Raising a lower bound with T1 and T2 operators, a few at a time: the π and unpaired electrons of the radical [CH2]C1=N[SiH2]1

The radical C₂H₄NSi (SMILES [CH2]C1=N[SiH2]1, with its heavy atoms numbered from the left). Its heavy atoms lie in the xy plane. Bond lengths in Å: C1–C2, C2–N 1.30; N–Si 1.70; C2–Si 2.03. We keep 5 electrons in 4 localized ROHF/6-31G orbitals of the doublet, and freeze the other 32. Filled in the mean field: 1 = pz(N), 2 = πz(C1–C2). Half filled: 3 = p(C2) − sp(N) + p(Si). Empty: 4 = πz*(C1–C2).

Let a_p and b_p remove an up and a down electron from orbital p, and E_pq = a_p†a_q + b_p†b_q. Then H = Σ h_pq E_pq + ½ Σ (pq|rs) (E_pq E_rs − δ_qr E_ps) is defined by these rounded integrals, with h_pq = h_qp and (pq|rs) = (qp|rs) = (rs|pq). Any others are set to zero. That can drop small repulsion integrals. With that and the rounding, this H is only a model of the active space. Energies are in millihartree.
h11 = −1885, h22 = −1623, h33 = −1539, h44 = −1401, h12 = −140, h14 = −49, h24 = 166
(11|11) = 563, (11|22) = 265, (11|33) = 372, (11|44) = 349, (22|22) = 466, (22|33) = 246, (22|44) = 449, (33|33) = 354, (33|44) = 293, (44|44) = 483
(12|12) = 14, (13|13) = 14, (14|14) = 66, (23|23) = 3, (24|24) = 125, (34|34) = 6
(11|12) = 18, (11|14) = 101, (11|24) = −68, (22|12) = 2, (22|14) = −65, (22|24) = 16, (33|12) = 14, (33|14) = 40, (33|24) = −51, (44|12) = 16, (44|14) = −42, (44|24) = −33
(12|14) = −4, (12|24) = −40, (13|34) = 5, (14|24) = −7, (23|34) = −3

E₀ is the lowest energy of this finite-basis H for 5 electrons with total spin 1/2. ⟨H⟩ is linear in the moments γ_pq = ⟨E_pq⟩ and Γ(pq|rs) = ⟨E_pq E_rs⟩ − δ_qr γ_ps, the spin-free one- and two-electron reduced density matrices (RDMs). As H is real, we can take the state to be real, with γ_pq = γ_qp and Γ(pq|rs) = Γ(rs|pq) = Γ(qp|sr). Minimizing ⟨H⟩ over all values of the moments that meet a chosen set of necessary conditions is a semidefinite program, and gives a lower bound (the variational 2-RDM method, or bootstrap).

Our operators are the excitations E_pq, the triplet excitations M_pq = √6 b_p†a_q, the singlet pairs S_pq = b_q a_p + b_p a_q, the triplet pairs T_pq = √6 a_q a_p, the hole pairs S† and T†, and c_p = √2 a_p and c†. The square roots only clear fractions. Averaging a state over all directions of its spin leaves γ and Γ unchanged, so we always do so, for trial states too. Then γ and Γ determine the averages of our operators' products, through ⟨a_p†a_q⟩ = γ_pq/2, ⟨a_p†b_r†b_s a_q⟩ = [2Γ(pq|rs) + Γ(ps|rq)]/6 and ⟨a_p†a_r†a_s a_q⟩ = [Γ(pq|rs) − Γ(ps|rq)]/6, and the same with a and b exchanged.

The N-representability conditions that we impose are:
- Sum rules, two for the number of electrons and one for the total spin: Σ γ_pp = 5, Σ_r Γ(pq|rr) = 4γ_pq and Σ Γ(pq|qp) = −4.
- The square O†O has ⟨O†O⟩ ≥ 0 for every real combination O of the operators in a chosen basis, so that their moment matrix ⟨A†B⟩ is positive semidefinite. It has a block for each type of operator, and the constant 1 counts as type E. Complete blocks give the P (S, T), Q (S†, T†) and G (E, M) conditions.

For a cubic operator O, the three-body terms cancel in the anticommutator {O†, O} = O†O + OO†, which we take as its square. So ⟨{O†, O}⟩ ≥ 0 is one more condition on the same moments (Erdahl). Cubic operators in the basis get blocks of their own, with entries ⟨{A†, B}⟩. The blocks Ec and Ma hold the products E_pq c_r (spin 1/2) and M_pq a_r (spin 3/2), and if complete they give the T2 condition. Sc and Ta hold S_pq c_r (spin 1/2) and T_pq a_r (spin 3/2), and give T1. Not all are independent, as S_pq c_r + S_qr c_p + S_rp c_q = 0.

This H is small enough to diagonalize, so we do that first. To make a trial state, we take the main kets of the exact lowest state, and optimize and round their amplitudes. This trial state, which we don't normalize, gives an upper bound. In its kets, pq creates the singlet pair a_p†b_q† + a_q†b_p†, pp creates a_p†b_p†, and a lone p creates a_p†.
ψ = 200|11 22 3⟩ − 32|11 44 3⟩ − 11|22 44 3⟩ − 6|12 44 3⟩ − 5|11 24 3⟩ − 3|11 34 2⟩ + 2|22 34 1⟩
Its energy is U ≈ −5299.313, and its correlation energy, counted from its first ket, is 24. The orbitals hold 1.99, 1.95, 1.00 and 0.06 electrons. By the gap we mean U minus the lower bound, and by a gain or loss a rise or fall of the lower bound. We also use E₀ to judge our progress and decide when to stop.

We start with every linear and quadratic operator in the basis. The bound is then −5301.550.

At each step we look for single operators or small groups that would rule out the current minimizer, and shortlist them, mainly by cheap estimates that use ψ. We try each candidate by solving again, and keep the one that raises the bound most per operator. Those that we show or work through are picked afterwards: the winner, and a sample that favours large gains and violations. Choices are made before rounding, and ties or very near ties are broken arbitrarily. Gains, losses and computed bounds follow from the rounded gaps, so a very small gain or loss shows as zero. Moments, matrix entries, weights and other diagnostics are each rounded from unrounded values, so they can disagree in the last digits, or show as zero when small. Numbers are computed in floating point unless they are called proved. Proved bounds are rounded outwards, and the windows between them come from the printed numbers, as do percentages. By the minimizer we mean the optimal moments, taken near their analytic centre if they aren't unique.

The dual solution is a certificate: it writes ⟨H⟩ as the bound plus nonnegative terms, such as weighted squares. A term's slack is its value in ψ, so the slacks add up to the gap and show where the bound, or ψ, falls short. In a tight certificate, an operator's square can therefore have a large weight only if the operator nearly annihilates ψ. A certificate's split into squares isn't unique, so squares that we quote in different places can come from different splits. If a square averages to −v at the minimizer, forcing it up to zero should raise the bound by about kv²/2, where k is its stiffness. A new operator often gains more than that, since it allows other squares too. One extra solve gives the stiffness of every square: 1/k = gᵀ(∇²Φ)⁻¹g, where g is the gradient of that average with respect to the independent moments, and Φ = −μ Σ log det is the interior-point solver's barrier, summed over the blocks and scalar inequalities, at the central path's point with μ = gap/200.

Step 1. The gap is 2.237. We try 22 candidates, and show 10.
Slack in each block or other part of the certificate, leaving out any that rounds to zero: E 0.54, M 0.41, S 0.27, S† 0.50, T† 0.52.
Terms with most slack, taking at most one from each block: the square of T13† + 0.19 T23† + 0.03 T34† with weight 68 has 0.5; the square of E14 − 0.66 E22 − 0.62 E44 + 1.41 + … with weight 73 has 0.36; the square of S13† + 0.19 S23† + 0.05 S34† with weight 79 has 0.34.
(a) The minimizer has Γ(44|44) = 0.066 (0.059 in ψ) and Γ(23|34) = 0.12 (0.04 in ψ; coefficient −6 in ⟨H⟩, counting every term with this moment). For A = M41a4, B = M42a4 and C = M33a4,
⟨{A†, A}⟩ = 3γ44 − Γ(11|44) − 2Γ(14|41) − 3Γ(44|44) = −0.004
⟨{A†, B}⟩ = −Γ(12|44) − 2Γ(14|42) = −0.001, ⟨{B†, B}⟩ = 3γ44 − Γ(22|44) − 2Γ(24|42) − 3Γ(44|44) = 0.010
⟨{A†, C}⟩ = −2Γ(13|34) − Γ(14|33) = 0.14, ⟨{B†, C}⟩ = −2Γ(23|34) − Γ(24|33) = −0.20, ⟨{C†, C}⟩ = 3γ33 − 3Γ(33|33) − Γ(33|44) − 2Γ(34|43) = 2.92
So O = A − 0.7B − 0.1C has ⟨{O†, O}⟩ = −0.025, against 0.022 in ψ.
Adding M33a4, M41a4 and M42a4 would give the enlarged matrix the lowest eigenvalue −0.017, whose eigenvector's square has stiffness 2900, which suggests a gain of 0.42. They gain 0.372, and separately they gain 0.000, 0.058 and 0.000.
(b) The minimizer has Γ(22|22) = 1.913 (1.945 in ψ) and Γ(11|11) = 1.95 (1.99 in ψ). For A = S22c4 and B = S11c4,
⟨{A†, A}⟩ = 8 − 8γ22 − 4γ44 + 4Γ(22|22) + 4Γ(22|44) = 0.022
⟨{A†, B}⟩ = 4Γ(12|12) = 0.093, ⟨{B†, B}⟩ = 8 − 8γ11 − 4γ44 + 4Γ(11|11) + 4Γ(11|44) = 0.18
So O = A − 0.5B has ⟨{O†, O}⟩ = −0.026, against 0.0065 in ψ.
Adding S11c4 and S22c4 would give eigenvalue −0.021 and stiffness 1300, so we expect 0.29. They gain 0.352, though neither helps alone.
(c) The minimizer has Γ(11|22) = 3.81 (3.88 in ψ). For A = S24c1,
⟨{A†, A}⟩ = 4 − 2γ11 − 2γ22 − 2γ44 + Γ(11|22) + Γ(11|44) + 2Γ(22|44) + 2Γ(24|42) = −0.0019
So O = A has ⟨{O†, O}⟩ = −0.0019, against 0.0043 in ψ.
Adding S24c1 would give eigenvalue −0.0019 and stiffness 7500, so we expect 0.014. It gains 0.014.
Gains from other candidates: E23c4, E43c4 and E44c3 → 0.089; E43c4 and E44c3 → 0.049; M12a4, M33a4 and M42a4 → 0.400; M33a4 and M41a4 → 0.265; M41a4 → 0.058; S13c2 and S34c2 → 0.053; T12a4 → 0.158.
We keep S11c4 and S22c4. Since S11c4 takes an electron from the nearly empty πz*(C1–C2), and its adjoint puts an electron into the nearly full pz(N), both nearly annihilate ψ, and its square averages to only 0.20 there. The new certificate has S11c4 in the square of S22c4 − 0.44 S11c4, with weight 21.

Step 2. The gap is 1.885. We try 23 candidates, and show 11.
(a) The minimizer has Γ(34|43) = −0.054 (−0.030 in ψ; coefficient 6 in ⟨H⟩), γ44 = 0.0669, Γ(33|44) = 0.086 and Γ(44|44) = 0.064. For O = E43c4 + 0.5 E44c3,
⟨{O†, O}⟩ = [2γ44 + Γ(33|44) + 2Γ(34|43) − Γ(44|44)] + 0.25[2γ44 + 2Γ(44|44)] − [γ44 + Γ(44|44)] = 0.0478 + 0.0655 − 0.1309 = −0.0176, against 0.0014 in ψ.
Adding E43c4 and E44c3 would give eigenvalue −0.015 and stiffness 760, so we expect 0.086. They gain 0.052, though neither helps alone. The new minimizer satisfies this square mainly by moving Γ(34|43) from −0.0540 to −0.0450.
(b) The minimizer has Γ(11|22) = 3.82 (3.88 in ψ). For A = S24c1, B = S44c1 and C = S44c2,
⟨{A†, A}⟩ = 4 − 2γ11 − 2γ22 − 2γ44 + Γ(11|22) + Γ(11|44) + 2Γ(22|44) + 2Γ(24|42) = −0.002
⟨{A†, B}⟩ = −4γ24 + 2Γ(11|24) + 4Γ(24|44) = 0.036, ⟨{B†, B}⟩ = 8 − 4γ11 − 8γ44 + 4Γ(11|44) + 4Γ(44|44) = 0.24
⟨{A†, C}⟩ = 2γ14 + 2Γ(12|24) − 2Γ(14|44) = −0.016, ⟨{B†, C}⟩ = −4γ12 + 4Γ(12|44) = 0.01, ⟨{C†, C}⟩ = 8 − 4γ22 − 8γ44 + 4Γ(22|44) + 4Γ(44|44) = 0.08
So O = A − 0.2B + 0.2C has ⟨{O†, O}⟩ = −0.011, against 0.0025 in ψ.
Adding S24c1, S44c1 and S44c2 would give eigenvalue −0.016 and stiffness 5800, so we expect 0.74. They gain 0.745, and separately they gain 0.086, 0.011 and 0.048.
Gains from other candidates: M33a4 and M41a4 → 0.209; M33a4, M41a4 and M42a4 → 0.366; S12c4 → 0.053; S13c2 and S34c2 → 0.074; S22c1, S24c1 and S44c1 → 0.640; S24c1 and S44c1 → 0.453; S34c2 → 0.021; S44c2 → 0.048; T12a4 → 0.191.
We keep S24c1, S44c1 and S44c2. Since S44c1 takes an electron from the nearly empty πz*(C1–C2), and its adjoint puts an electron into the nearly full pz(N), both nearly annihilate ψ, and its square averages to only 0.21 there. The new certificate has S44c1 in the square of S24c1 − 0.6 S22c4 + 0.33 S11c4 − 0.17 S44c1 + …, with weight 48, and its cross terms with S44c1 supply −32 of the coefficient −136 of Γ(11|24) in ⟨H⟩.

Step 3. The gap is 1.140. We try 22 candidates, and show 12.
Terms with most slack: the square of T13† + 0.25 T23† + … with weight 38 has 0.28; the square of M24 − 0.54 M14 − 0.46 M44 + 0.44 M12 + … with weight 36 has 0.21; the square of S13† + 0.25 S23† + 0.04 S34† with weight 50 has 0.21.
(a) The minimizer has Γ(11|22) = 3.84 (3.88 in ψ) and Γ(12|22) = 0.012 (0.003 in ψ; coefficient 4 in ⟨H⟩). For A = S12c4, B = S22c4 and C = S44c2,
⟨{A†, A}⟩ = 4 − 2γ11 − 2γ22 − 2γ44 + 2Γ(11|22) + Γ(11|44) + 2Γ(12|21) + Γ(22|44) = 0.007
⟨{A†, B}⟩ = −4γ12 + 4Γ(12|22) + 2Γ(12|44) = 0.015, ⟨{B†, B}⟩ = 8 − 8γ22 − 4γ44 + 4Γ(22|22) + 4Γ(22|44) = 0.030
⟨{A†, C}⟩ = 2γ14 − 2Γ(12|24) − 2Γ(14|22) − 2Γ(14|44) = −0.019, ⟨{B†, C}⟩ = 4γ24 − 4Γ(22|24) − 4Γ(24|44) = 0.010, ⟨{C†, C}⟩ = 8 − 4γ22 − 8γ44 + 4Γ(22|44) + 4Γ(44|44) = 0.058
So O = A − 0.5B + 0.4C has ⟨{O†, O}⟩ = −0.010, against 0.0032 in ψ.
Adding S12c4 would give eigenvalue −0.0077 and stiffness 2700, so we expect 0.080. It gains 0.165.
(b) The minimizer has Γ(11|22) = 3.84 (3.88 in ψ) and γ44 = 0.065 (0.060 in ψ). For A = S14c2 and B = S44c2,
⟨{A†, A}⟩ = 4 − 2γ11 − 2γ22 − 2γ44 + Γ(11|22) + 2Γ(11|44) + 2Γ(14|41) + Γ(22|44) = 0.0061
⟨{A†, B}⟩ = −4γ14 + 2Γ(14|22) + 4Γ(14|44) = 0.0233, ⟨{B†, B}⟩ = 8 − 4γ22 − 8γ44 + 4Γ(22|44) + 4Γ(44|44) = 0.058
So O = A − 0.4B has ⟨{O†, O}⟩ = −0.0033, against 0.0077 in ψ.
Adding S14c2 would give eigenvalue −0.0089 and stiffness 4300, so we expect 0.17. It gains 0.165.
(c) The minimizer has Γ(34|43) = −0.058 (−0.030 in ψ; coefficient 6 in ⟨H⟩) and γ33 = 1.023 (1.000 in ψ). For A = S34c2, B = S24c3 and C = S13c2,
⟨{A†, A}⟩ = 4 − 2γ22 − 2γ33 − 2γ44 + Γ(22|33) + Γ(22|44) + 2Γ(33|44) + 2Γ(34|43) = −0.025
⟨{A†, B}⟩ = −2 + γ22 + γ33 + γ44 − Γ(22|44) + Γ(23|32) − Γ(24|42) − Γ(33|44) − Γ(34|43) = 0.021, ⟨{B†, B}⟩ = 4 − 2γ22 − 2γ33 − 2γ44 + Γ(22|33) + 2Γ(22|44) + 2Γ(24|42) + Γ(33|44) = 0.02
⟨{A†, C}⟩ = −2γ14 + 2Γ(13|34) + Γ(14|22) + 2Γ(14|33) = −0.14, ⟨{B†, C}⟩ = γ14 − Γ(12|24) − Γ(13|34) − Γ(14|22) − Γ(14|33) = 0.06, ⟨{C†, C}⟩ = 4 − 2γ11 − 2γ22 − 2γ33 + Γ(11|22) + 2Γ(11|33) + 2Γ(13|31) + Γ(22|33) = 1.94
So O = A − 0.4B + 0.1C has ⟨{O†, O}⟩ = −0.052, against 0.023 in ψ.
Adding S13c2, S24c3 and S34c2 would give eigenvalue −0.045 and stiffness 31, so we expect 0.031. They gain 0.050, and separately they gain 0.000, 0.000 and 0.008.
Gains from other candidates: E34c2 → 0.002; E43c4 and E44c3 → 0.013; M12a4, M33a4 and M42a4 → 0.137; M12a4, M41a2 and M42a4 → 0.110; M33a4 and M41a4 → 0.001; S11c2 → 0.143; S24c3, S34c1 and S34c2 → 0.011; S34c2 → 0.008; T12a4 → 0.029.
We keep S12c4, which takes three electrons from pz(N), πz(C1–C2) and πz*(C1–C2). The new certificate has S12c4 in the square of S12c4 + 0.98 S24c1 + 0.39 S44c2 − 0.19 S22c4 + …, with weight 29, and its cross terms with S12c4 supply −44 of the coefficient −130 of Γ(14|22) in ⟨H⟩.

Step 4. The gap is 0.975. We try 21 candidates, and show 9.
The minimizer has Γ(11|22) = 3.847 (3.882 in ψ) and Γ(12|22) = 0.010 (0.003 in ψ; coefficient 4 in ⟨H⟩). For A = S12c4, B = S22c4, C = S44c2 and D = S33c2,
⟨{A†, A}⟩ = 4 − 2γ11 − 2γ22 − 2γ44 + 2Γ(11|22) + Γ(11|44) + 2Γ(12|21) + Γ(22|44) = 0.0107
⟨{A†, B}⟩ = −4γ12 + 4Γ(12|22) + 2Γ(12|44) = 0.0133, ⟨{B†, B}⟩ = 8 − 8γ22 − 4γ44 + 4Γ(22|22) + 4Γ(22|44) = 0.0291
⟨{A†, C}⟩ = 2γ14 − 2Γ(12|24) − 2Γ(14|22) − 2Γ(14|44) = −0.0130, ⟨{B†, C}⟩ = 4γ24 − 4Γ(22|24) − 4Γ(24|44) = 0.0056, ⟨{C†, C}⟩ = 8 − 4γ22 − 8γ44 + 4Γ(22|44) + 4Γ(44|44) = 0.054
⟨{A†, D}⟩ = −2Γ(13|43) = 0.0081, ⟨{B†, D}⟩ = −4Γ(23|43) = −0.0140, ⟨{C†, D}⟩ = 4Γ(34|34) = −0.002, ⟨{D†, D}⟩ = 8 − 4γ22 − 8γ33 + 4Γ(22|33) + 4Γ(33|33) = 0.095
So O = A − 0.6B + 0.3C − 0.2D has ⟨{O†, O}⟩ = −0.0023, against 0.0018 in ψ.
Adding S33c2 would give eigenvalue −0.0028 and stiffness 5400, so we expect 0.021. It gains 0.027.
Other candidates:
add | lowest eigenvector of the enlarged matrix | eigenvalue −v | eigenvector's square in ψ | k | kv²/2 | gain
E34c2 | E34c2 | −0.019 | 0.0084 | 54 | 0.010 | 0.005
E43c4, E44c3 | 0.9 E43c4 + 0.4 E44c3 | −0.031 | 0.0018 | 92 | 0.044 | 0.023
M12a4, M41a2, M42a4 | 0.8 M42a4 + 0.6 M12a4 + 0.04 M41a2 | −0.0072 | 0.0021 | 3500 | 0.091 | 0.098
M33a4, M41a4, M42a4 | 0.8 M41a4 − 0.6 M42a4 − 0.05 M33a4 | −0.0077 | 0.0060 | 6500 | 0.19 | 0.122
S11c2 | 0.6 S12c4 − 0.5 S22c4 + 0.5 S44c2 + 0.03 S11c2 + … | −0.0043 | 0.00060 | 16000 | 0.15 | 0.209
S13c2, S24c3, S34c2 | 0.9 S34c2 − 0.4 S24c3 + 0.06 S13c2 | −0.052 | 0.013 | 27 | 0.037 | 0.131
S34c2 | S34c2 | −0.033 | 0.0084 | 65 | 0.035 | 0.017
T12a4 | T12a4 | −0.0021 | 0.00095 | 2800 | 0.006 | 0.011
We keep S11c2, which takes three electrons from pz(N) and πz(C1–C2). To see why S44c2 and S11c2 go together, note that S44c2|22 44 3⟩ = S11c2|11 22 3⟩. These kets have amplitudes −11 and 200 in ψ, so they cancel in S44c2 + 0.055 S11c2. Its square averages to 0.0070 in ψ, against 0.030 for S44c2 alone. The new certificate has S11c2 in the square of S24c1 − 0.72 S22c4 + 0.63 S12c4 + 0.48 S44c2 + 0.03 S11c2 + …, with weight 45.

Step 5. The gap is 0.766. We try 21 candidates, and show 10.
(a) The minimizer has γ12 = 0.022 (0.013 in ψ; coefficient −280 in ⟨H⟩) and γ44 = 0.0634 (0.0601 in ψ). For A = S44c1, B = S44c2, C = S22c1 and D = S11c2,
⟨{A†, A}⟩ = 8 − 4γ11 − 8γ44 + 4Γ(11|44) + 4Γ(44|44) = 0.2353
⟨{A†, B}⟩ = −4γ12 + 4Γ(12|44) = 0.0170, ⟨{B†, B}⟩ = 8 − 4γ22 − 8γ44 + 4Γ(22|44) + 4Γ(44|44) = 0.0643
⟨{A†, C}⟩ = 4Γ(24|24) = −1.254, ⟨{B†, C}⟩ = −4Γ(14|24) = −0.212, ⟨{C†, C}⟩ = 8 − 4γ11 − 8γ22 + 4Γ(11|22) + 4Γ(22|22) = 7.65
⟨{A†, D}⟩ = −4Γ(14|24) = −0.212, ⟨{B†, D}⟩ = 4Γ(14|14) = −0.469, ⟨{C†, D}⟩ = 4γ12 − 4Γ(11|12) − 4Γ(12|22) = −0.03, ⟨{D†, D}⟩ = 8 − 8γ11 − 4γ22 + 4Γ(11|11) + 4Γ(11|22) = 7.65
So O = A + 0.9B + 0.2C + 0.08D has ⟨{O†, O}⟩ = −0.0074, against 0.0014 in ψ.
Adding S22c1 would give eigenvalue −0.0079 and stiffness 2700, so we expect 0.084. It gains 0.152.
(b) The minimizer has Γ(34|43) = −0.058 (−0.030 in ψ; coefficient 6 in ⟨H⟩) and γ33 = 1.022 (1.000 in ψ). For A = S34c2,
⟨{A†, A}⟩ = 4 − 2γ22 − 2γ33 − 2γ44 + Γ(22|33) + Γ(22|44) + 2Γ(33|44) + 2Γ(34|43) = −0.036
So O = A has ⟨{O†, O}⟩ = −0.036, against 0.0084 in ψ.
Adding S34c2 would give eigenvalue −0.036 and stiffness 210, so we expect 0.14. It gains 0.051.
(c) The minimizer has Γ(14|41) = −0.047 (−0.052 in ψ; coefficient 66 in ⟨H⟩) and Γ(44|44) = 0.0611 (0.0590 in ψ). For A = M41a4, B = M42a4 and C = M33a4,
⟨{A†, A}⟩ = 3γ44 − Γ(11|44) − 2Γ(14|41) − 3Γ(44|44) = −0.002
⟨{A†, B}⟩ = −Γ(12|44) − 2Γ(14|42) = 0.002, ⟨{B†, B}⟩ = 3γ44 − Γ(22|44) − 2Γ(24|42) − 3Γ(44|44) = 0.006
⟨{A†, C}⟩ = −2Γ(13|34) − Γ(14|33) = 0.11, ⟨{B†, C}⟩ = −2Γ(23|34) − Γ(24|33) = −0.10, ⟨{C†, C}⟩ = 3γ33 − 3Γ(33|33) − Γ(33|44) − 2Γ(34|43) = 2.96
So O = A − 0.5B − 0.05C has ⟨{O†, O}⟩ = −0.011, against 0.0063 in ψ.
Adding M33a4, M41a4 and M42a4 would give eigenvalue −0.0081 and stiffness 4800, so we expect 0.16. They gain 0.114, and separately they gain 0.000, 0.006 and 0.000.
Gains from other candidates: E13c4, E43c4 and E44c3 → 0.068; M11a4 and M41a4 → 0.026; M21a4 and M41a4 → 0.025; M22a4 and M41a4 → 0.012; M33a4 and M41a4 → 0.053; S13c2, S24c3 and S34c2 → 0.180; T12a4 → 0.015.
We keep S22c1, which takes three electrons from pz(N) and πz(C1–C2). Note that S44c1|11 44 3⟩ = S22c1|11 22 3⟩. These kets have amplitudes −32 and 200 in ψ, so they cancel in S44c1 + 0.16 S22c1. Its square averages to 0.0070 in ψ, against 0.21 for S44c1 alone. The new certificate has S22c1 in the square of S12c4 + 0.73 S44c2 + 0.44 S44c1 + 0.09 S22c1 + …, with weight 30.

Step 6. The gap is 0.614. We try 11 candidates, and show 8.
Terms with most slack: the square of M24 − 0.86 M14 + 0.48 M12 + 0.23 M21 + … with weight 31 has 0.15; the square of T13† + 0.24 T23† + … with weight 20 has 0.14.
add | eigenvector | −v | in ψ | k | kv²/2 | gain
E34c2 | E34c2 | −0.029 | 0.0084 | 280 | 0.12 | 0.057
E43c4, E44c3 | 0.9 E43c4 + 0.4 E44c3 | −0.036 | 0.0020 | 590 | 0.38 | 0.117
M22a3 | M22a3 | −0.013 | 0.0058 | 160 | 0.014 | 0.014
M33a4, M41a4 | M41a4 − 0.04 M33a4 | −0.0020 | 0.0055 | 3000 | 0.006 | 0.007
S13c2, S24c3, S34c2 | 0.9 S34c2 − 0.5 S24c3 + 0.07 S13c2 | −0.066 | 0.015 | 180 | 0.39 | 0.171
S33c1 | 0.6 S24c1 − 0.5 S44c1 − 0.3 S12c4 − 0.3 S33c1 + … | −0.0042 | 0.00030 | 2200 | 0.019 | 0.033
S33c4 | 0.5 S24c1 − 0.5 S12c4 − 0.4 S44c1 + 0.3 S33c4 + … | −0.0019 | 0.00039 | 5600 | 0.010 | 0.016
S34c2 | S34c2 | −0.039 | 0.0084 | 390 | 0.30 | 0.098
We keep S34c2.

Step 7. The gap is 0.516. We try 23 candidates, and show 9.
(a) The minimizer has γ33 = 1.012 (1.000 in ψ) and Γ(23|32) = −0.979 (−0.973 in ψ; coefficient 3 in ⟨H⟩). For A = S23c4, B = S22c3 and C = S13c2,
⟨{A†, A}⟩ = 4 − 2γ22 − 2γ33 − 2γ44 + 2Γ(22|33) + Γ(22|44) + 2Γ(23|32) + Γ(33|44) = 0.0038
⟨{A†, B}⟩ = 2γ24 − 2Γ(22|24) + 2Γ(23|34) = 0.145, ⟨{B†, B}⟩ = 8 − 8γ22 − 4γ33 + 4Γ(22|22) + 4Γ(22|33) = 3.98
⟨{A†, C}⟩ = γ14 + Γ(12|24) − Γ(13|34) − Γ(14|33) = 0.067, ⟨{B†, C}⟩ = 2γ12 − 2Γ(12|22) − 2Γ(12|33) − 2Γ(13|32) = 0.00, ⟨{C†, C}⟩ = 4 − 2γ11 − 2γ22 − 2γ33 + Γ(11|22) + 2Γ(11|33) + 2Γ(13|31) + Γ(22|33) = 1.94
So O = A − 0.04B − 0.03C has ⟨{O†, O}⟩ = −0.0037, against 0.010 in ψ.
Adding S13c2, S22c3 and S23c4 would give eigenvalue −0.016 and stiffness 990, so we expect 0.13. They gain 0.108, and separately they gain 0.031, 0.003 and 0.004.
(b) The minimizer has Γ(11|22) = 3.860 (3.882 in ψ). For A = S24c1, B = S33c1, C = S11c4 and D = S44c1,
⟨{A†, A}⟩ = 4 − 2γ11 − 2γ22 − 2γ44 + Γ(11|22) + Γ(11|44) + 2Γ(22|44) + 2Γ(24|42) = 0.0057
⟨{A†, B}⟩ = 4Γ(23|43) = 0.0110, ⟨{B†, B}⟩ = 8 − 4γ11 − 8γ33 + 4Γ(11|33) + 4Γ(33|33) = 0.070
⟨{A†, C}⟩ = 2γ12 − 2Γ(11|12) − 2Γ(12|44) − 2Γ(14|42) = −0.0194, ⟨{B†, C}⟩ = −4Γ(13|43) = 0.013, ⟨{C†, C}⟩ = 8 − 8γ11 − 4γ44 + 4Γ(11|11) + 4Γ(11|44) = 0.20
⟨{A†, D}⟩ = −4γ24 + 2Γ(11|24) + 4Γ(24|44) = 0.0247, ⟨{B†, D}⟩ = 4Γ(34|34) = −0.019, ⟨{C†, D}⟩ = 4γ14 − 4Γ(11|14) − 4Γ(14|44) = 0.009, ⟨{D†, D}⟩ = 8 − 4γ11 − 8γ44 + 4Γ(11|44) + 4Γ(44|44) = 0.22
So O = A − 0.2B + 0.1C − 0.1D has ⟨{O†, O}⟩ = −0.0020, against 0.00021 in ψ.
Adding S33c1 would give eigenvalue −0.0060 and stiffness 2000, so we expect 0.036. It gains 0.042.
Gains from other candidates: E13c4, E43c4 and E44c3 → 0.037; E43c4 and E44c3 → 0.019; S13c2 → 0.031; S14c3 → 0.003; S33c2 → 0.038; S33c4 → 0.009; S44c3 → 0.004.
We keep S33c1. The new certificate has S33c1 in the square of S22c4 + 0.58 S44c1 + 0.56 S12c4 + 0.05 S33c1 + …, with weight 21, and its cross terms with S33c1 supply 4.9 of the coefficient 6 of Γ(34|34) in ⟨H⟩.

Step 8. The gap is 0.474. We try 22 candidates, and show 10.
(a) The minimizer has γ33 = 1.010 (1.000 in ψ) and Γ(23|32) = −0.978 (−0.973 in ψ; coefficient 3 in ⟨H⟩). For A = S23c4, B = S13c4, C = S13c2 and D = S44c3,
⟨{A†, A}⟩ = 4 − 2γ22 − 2γ33 − 2γ44 + 2Γ(22|33) + Γ(22|44) + 2Γ(23|32) + Γ(33|44) = 0.0052
⟨{A†, B}⟩ = −2γ12 + 2Γ(12|33) + Γ(12|44) + 2Γ(13|32) = 0.0116, ⟨{B†, B}⟩ = 4 − 2γ11 − 2γ33 − 2γ44 + 2Γ(11|33) + Γ(11|44) + 2Γ(13|31) + Γ(33|44) = 0.055
⟨{A†, C}⟩ = γ14 + Γ(12|24) − Γ(13|34) − Γ(14|33) = 0.066, ⟨{B†, C}⟩ = −2γ24 + Γ(11|24) + Γ(24|33) = −0.03, ⟨{C†, C}⟩ = 4 − 2γ11 − 2γ22 − 2γ33 + Γ(11|22) + 2Γ(11|33) + 2Γ(13|31) + Γ(22|33) = 1.94
⟨{A†, D}⟩ = 2γ24 − 2Γ(23|34) − 2Γ(24|33) − 2Γ(24|44) = −0.141, ⟨{B†, D}⟩ = 2γ14 − 2Γ(13|34) − 2Γ(14|33) − 2Γ(14|44) = 0.12, ⟨{C†, D}⟩ = −2Γ(14|24) = −0.11, ⟨{D†, D}⟩ = 8 − 4γ33 − 8γ44 + 4Γ(33|44) + 4Γ(44|44) = 3.97
So O = A − 0.3B − 0.04C + 0.04D has ⟨{O†, O}⟩ = −0.0072, against 0.0082 in ψ.
Adding S13c2, S13c4, S23c4 and S44c3 would give eigenvalue −0.018 and stiffness 1300, so we expect 0.21. They gain 0.140.
(b) The minimizer has γ33 = 1.010 (1.000 in ψ) and Γ(23|32) = −0.978 (−0.973 in ψ; coefficient 3 in ⟨H⟩). For A = S23c4, B = S22c3 and C = S13c2,
⟨{A†, A}⟩ = 4 − 2γ22 − 2γ33 − 2γ44 + 2Γ(22|33) + Γ(22|44) + 2Γ(23|32) + Γ(33|44) = 0.0052
⟨{A†, B}⟩ = 2γ24 − 2Γ(22|24) + 2Γ(23|34) = 0.142, ⟨{B†, B}⟩ = 8 − 8γ22 − 4γ33 + 4Γ(22|22) + 4Γ(22|33) = 3.98
⟨{A†, C}⟩ = γ14 + Γ(12|24) − Γ(13|34) − Γ(14|33) = 0.066, ⟨{B†, C}⟩ = 2γ12 − 2Γ(12|22) − 2Γ(12|33) − 2Γ(13|32) = 0.00, ⟨{C†, C}⟩ = 4 − 2γ11 − 2γ22 − 2γ33 + Γ(11|22) + 2Γ(11|33) + 2Γ(13|31) + Γ(22|33) = 1.94
So O = A − 0.04B − 0.03C has ⟨{O†, O}⟩ = −0.0020, against 0.010 in ψ.
Adding S13c2, S22c3 and S23c4 would give eigenvalue −0.014 and stiffness 1100, so we expect 0.11. They gain 0.090, and separately they gain 0.029, 0.002 and 0.001.
Gains from other candidates: E13c4, E43c4 and E44c3 → 0.036; E41c3, E43c4 and E44c3 → 0.026; M33a4, M41a2, M41a4 and M42a4 → 0.069; S13c2 → 0.029; S13c2, S23c4 and S44c3 → 0.087; S22c3 → 0.002; S34c1 → 0.012; S44c3 → 0.003.
We keep S13c2, S13c4, S23c4 and S44c3.

Step 9. The gap is 0.334. We try 20 candidates, and show 6.
Slack by part: E 0.003, M 0.080, S† 0.098, Sc 0.153.
add | eigenvector | −v | in ψ | k | kv²/2 | gain
M33a4, M41a4, M42a4 | 0.8 M42a4 − 0.6 M41a4 + 0.04 M33a4 | −0.0011 | 0.0034 | 6900 | 0.004 | 0.004
S14c3 | 0.9 S34c2 − 0.4 S23c4 + 0.3 S13c4 + 0.2 S14c3 + … | −0.0014 | 0.0081 | 22000 | 0.022 | 0.014
S14c3, S22c3 | 0.8 S34c2 − 0.6 S23c4 + 0.3 S13c4 + 0.2 S14c3 + … | −0.0022 | 0.0086 | 30000 | 0.073 | 0.025
S22c3, S34c1 | 0.8 S34c2 − 0.6 S23c4 − 0.2 S34c1 + 0.2 S13c4 + … | −0.0024 | 0.0092 | 27000 | 0.078 | 0.025
S33c4 | 0.6 S22c4 − 0.5 S24c1 − 0.4 S44c2 − 0.1 S33c4 + … | −0.00019 | 0.00053 | 17000 | <0.001 | 0.002
S34c1 | 0.9 S34c2 − 0.4 S23c4 − 0.2 S34c1 + 0.1 S13c4 + … | −0.0016 | 0.0088 | 19000 | 0.024 | 0.014
We keep S14c3.

Step 10. The gap is 0.320. We try 16 candidates, and show 6.
Terms with most slack: the square of S34c2 − 0.78 S23c4 + 0.47 S13c4 + 0.23 S14c3 + … with weight 6.5 has 0.11; the square of S13† + 0.22 S23† + 0.03 S34† with weight 30 has 0.10; the square of M14 − 0.88 M24 − 0.33 M12 − 0.32 M44 + … with weight 30 has 0.07.
add | eigenvector | −v | in ψ | k | kv²/2 | gain
E13c4, E43c4, E44c3 | 0.9 E43c4 + 0.4 E44c3 + 0.03 E13c4 | −0.00010 | 0.0014 | 11000 | <0.001 | 0.000
M23a4, M42a3, M43a4 | M43a4 + 0.03 M23a4 − 0.03 M42a3 | −0.00081 | 0.00020 | 6400 | 0.002 | 0.003
M33a4, M41a4, M42a4 | 0.8 M42a4 − 0.6 M41a4 + 0.04 M33a4 | −0.0010 | 0.0033 | 7500 | 0.004 | 0.003
S11c3 | 0.7 S34c2 − 0.6 S23c4 + 0.4 S13c4 + 0.005 S11c3 + … | −0.000090 | 0.0087 | 110000 | <0.001 | 0.001
S12c3 | 0.7 S34c2 − 0.6 S23c4 + 0.4 S13c4 − 0.015 S12c3 + … | −0.00029 | 0.0090 | 88000 | 0.004 | 0.004
S22c3 | 0.8 S23c4 − 0.6 S34c2 − 0.3 S13c4 − 0.02 S22c3 + … | −0.0012 | 0.0083 | 19000 | 0.014 | 0.011
We keep S22c3.

Step 11. The gap is 0.309. We try 15 candidates, and show 4.
Gains from some candidates: E13c4, E41c3, E43c1, E43c4 and E44c3 → 0.022; M11a4, M12a4, M33a4, M41a4 and M42a4 → 0.020; M12a4, M33a4, M41a4 and M42a4 → 0.014; S23c1 → 0.004.
A larger group can help where its members can't. So when progress is slow, we may also add many of a block's operators at once, and repeatedly drop those that the certificate needs least. Of the groups along the way that are small enough for one step (never over 14) and keep over 15% of the gain that the pruning starts with, we take the one that gains most per operator. Blocks that are hardly violated or lack fewer than four operators are left out. A dash means that the operators added gain too little to be worth pruning, or that pruning left no such group.
block | lowest eigenvalue if complete | missing operators | gain from all | group left by pruning | its gain | per operator
Ec | −0.0032 | 64 | 0.219 | – | – | –
Ma | −0.0028 | 24 | 0.117 | M11a4, M12a4, M22a4, M31a3, M32a3, M33a4, M41a2, M41a4, M42a4 | 0.116 | 0.013
Sc | −0.00042 | 8 | 0.006 | – | – | –
We keep M11a4, M12a4, M22a4, M31a3, M32a3, M33a4, M41a2, M41a4 and M42a4.

Step 12. The gap is 0.193. We try 13 candidates, and show 6.
add | eigenvector | −v | in ψ | k | kv²/2 | gain
E13c4, E43c4, E44c3 | 0.9 E43c4 + 0.4 E44c3 + 0.025 E13c4 | −0.00064 | 0.00093 | 5700 | 0.001 | 0.001
E24c3, E43c4, E44c3 | 0.9 E43c4 + 0.4 E44c3 + 0.019 E24c3 | −0.00018 | 0.00095 | 5100 | <0.001 | 0.000
M21a4 | 0.6 M12a4 − 0.4 M22a4 − 0.4 M21a4 + 0.4 M11a4 + … | −0.00015 | 0.00082 | 32000 | <0.001 | 0.001
S12c3 | 0.9 S34c2 + 0.3 S13c4 + 0.2 S14c3 − 0.005 S12c3 + … | −0.000038 | 0.0051 | 6400 | <0.001 | 0.000
S23c1 | 0.9 S34c2 + 0.3 S13c4 + 0.2 S14c3 + 0.005 S23c1 + … | −0.000038 | 0.0051 | 6400 | <0.001 | 0.000
S33c4 | 0.7 S44c1 + 0.4 S44c2 + 0.4 S12c4 − 0.2 S33c4 + … | −0.00054 | 0.000077 | 18000 | 0.003 | 0.004
We keep S33c4. The new certificate has S33c4 in the square of S44c1 + 0.59 S44c2 − 0.55 S24c1 − 0.06 S33c4 + …, with weight 14, and its cross terms with S33c4 supply 6.8 of the coefficient 10 of Γ(13|43) in ⟨H⟩.

At step 12 we also tried adding many operators at once and pruning them, but got no better small group. With 26 operators added, the bound is −5299.502 and the gap is 0.189. We stop here, after trying one more step and undoing it, because its best candidate, E11c1, E11c2, E12c4, E14c2, E21c1, E21c2, E21c4, E24c4, E34c3, E41c2, E41c4, E42c2, E42c4 and E44c2, found by adding many operators at once and pruning them, would gain 0.029, which is only 0.0021 per operator.

To judge what completing one block would gain, we can add up kv²/2 over the negative eigenvectors that it would have at the last minimizer:
block | lowest eigenvalue | Σ kv²/2 | gain
Ec | −0.0028 | 0.077 | 0.100
Ma | −0.00012 | <0.001 | 0.001
Sc | −0.000092 | <0.001 | 0.000
Ta | 0.0025 | 0 | 0.000
Completing every cubic block would leave a gap of 0.083.

To see which of the first 11 choices still matter, we take each out of the final basis in turn:
operators | gain when added | loss if removed now
S11c4, S22c4 | 0.352 | 0.379
S24c1, S44c1, S44c2 | 0.745 | 0.781
S12c4 | 0.165 | 0.189
S11c2 | 0.209 | 0.061
S22c1 | 0.152 | 0.056
S34c2 | 0.098 | 0.035
S33c1 | 0.042 | 0.004
S13c2, S13c4, S23c4, S44c3 | 0.140 | 0.009
S14c3 | 0.014 | 0.003
S22c3 | 0.011 | 0.000
M11a4, M12a4, M22a4, M31a3, M32a3, M33a4, M41a2, M41a4, M42a4 | 0.116 | 0.119

The sum-of-squares certificate for the conditions that we chose, rounded to rational numbers and verified in exact arithmetic, proves E₀ ≥ −5299.502. These are some of its main squares:
weight | operator | slack
185 | E24 + 0.57 E14 + 0.14 E42 + 0.09 + … | 0.003
27 | S44 + 0.16 S22 − 0.06 S12 + 0.05 S11 + … | 0.027
24 | M24 − 0.37 M14 − 0.17 M42 + 0.17 M44 + … | 0.017
58 | S24c1 + 0.84 S12c4 − 0.81 S22c4 + 0.31 S44c2 + … | 0.015
38 | M12a4 + 0.63 M11a4 + 0.47 M42a4 − 0.41 M41a4 + … | 0.069
11 | S44c1 + 0.89 S44c2 + 0.81 S12c4 − 0.39 S22c4 + … | 0.002
Note that M24|11 44 3⟩ = −M42|11 22 3⟩. These kets have amplitudes −32 and 200 in ψ, so they cancel in M24 − 0.16 M42. Its square averages to 0.0059 in ψ, against 0.15 for M24 alone.

With the trial state, we have proved −5299.502 ≤ E₀ ≤ −5299.312, a window of 0.190, or 0.79% of ψ's correlation energy. Our earlier diagonalization gave E₀ ≈ −5299.354, so the lower bound is off by 0.148 and the upper by 0.042.